A Delsarte–Yudin test of an eigenspace embedding of the point graph of a generalized quadrangle of order (4, 8) as a ground state of 1/r⁶ on S⁴³

N = 165 classical particles lie on the unit sphere in ℝ⁴⁴, and r is the chord between two. The energy E sums 1/r⁶ over all 13530 pairs, and E₀ is its minimum. The candidate is the vertices of the point graph of a generalized quadrangle of order (4, 8), which is distance-regular with intersection array {36, 32; 1, 9}, projected on the eigenspace −9 of its adjacency matrix and normalized.

Bounds are rounded outwards (lower ones down, upper ones up). Unlike other decimals, differences from a bound (also as percentages) use its printed value.

A vertex has 36, 128 others at graph distances 1, 2. The eigenvalue equation for the inner products t_i at distance i reads 36t₁ = −9, 1 + 3t₁ + 32t₂ = −9t₁, so they are −1/4, 1/16. Their squares sum to 15/4 over all vertices, which confirms the dimension 165/(15/4) = 44.

With t = x·y = 1 − r²/2, a pair has f(t) = 1/(2 − 2t)³. The zonal polynomials of S⁴³ are P₁ = t, P₂ = (44t² − 1)/43, P₃ = (46t³ − 3t)/43, P₄ = (736t⁴ − 92t² + 1)/645, … Decimals are calculated from unrounded values, and then rounded.
t | partners n | f | P₂ | P₃ | P₄
−1/4 | 36 | 8/125 | 7/172 | 1/1376 | −1/344
1/16 | 128 | 512/3375 | −53/2752 | −361/88064 | 89/88064
So E/N = ½ Σ n f = 36656/3375. The candidate's structure factors S_k = 1 + Σ n P_k are S₁ = 0, S₂ = 0, S₃ = 345/688, S₄ = 705/688, so it's a 2-design. Any configuration's S_k are sums of squares, and for h = Σ c_k P_k,
2E/N = 165c₀ − h(1) + Σ n (f − h) + Σ_(k≥1) c_k S_k.
A bound needs h ≤ f and c₁, c₂, … ≥ 0.

Interpolating f at its own −1/4, −1/4, 1/16, 1/16 gives Newton coefficients 8/125, 96/625, 34304/84375, 335872/421875, and h = 0.141857 + 0.433685 P₁ + 0.737721 P₂ + 0.744219 P₃. It proves E₀/N ≥ 10.674, and misses the candidate by (c₃S₃)/2 ≈ 0.187.

In an ideal 3-design, the 164 partners would have Σt = −1, Σt² = 11/4, Σt³ = −1. Gauss quadrature puts them at the roots of 480t² + 172t − 7, that is at −0.3952, 0.0369, with weights 16.32, 147.68. Let h touch f nearby. The divided differences of f at −2/5, −2/5, 1/20, 1/20 are
order 0: 125/2744, 125/2744, 1000/6859, 1000/6859
order 1: 1875/19208, 0.222755, 60000/130321
order 2: 0.278088, 0.528103
order 3: 0.555588
Newton's products expand as
t + 2/5 = 2/5 + P₁
(t + 2/5)² = 201/1100 + (4/5) P₁ + (43/44) P₂
(t + 2/5)²(t − 1/20) = 199/22000 + (213/1150) P₁ + (129/176) P₂ + (43/46) P₃
So h = 0.14044 + 0.422991 P₁ + 0.678989 P₂ + 0.519354 P₃. The slack f − h = (1250/312900721)(t + 2/5)²(t − 1/20)²(219274 − 340660t + 139075t²)/(1 − t)³ is nonnegative on [−1, 1). Hence E₀/N ≥ (165c₀ − h(1))/2 ≈ (165 × 0.14044 − 1.76177)/2, and
10.705 ≤ E₀/N ≤ 10.862.

These bounds differ by 0.157, which is 15% of the 1.07 saved over random positions. Of the slack, 15.0% comes from t = −1/4, 1.3% from t = 1/16 and 83.7% from S₃.

Lower degrees give 10.06 (degree 1, contacts at −0.006) and 10.43 (degree 2, contacts at −1, 0.011).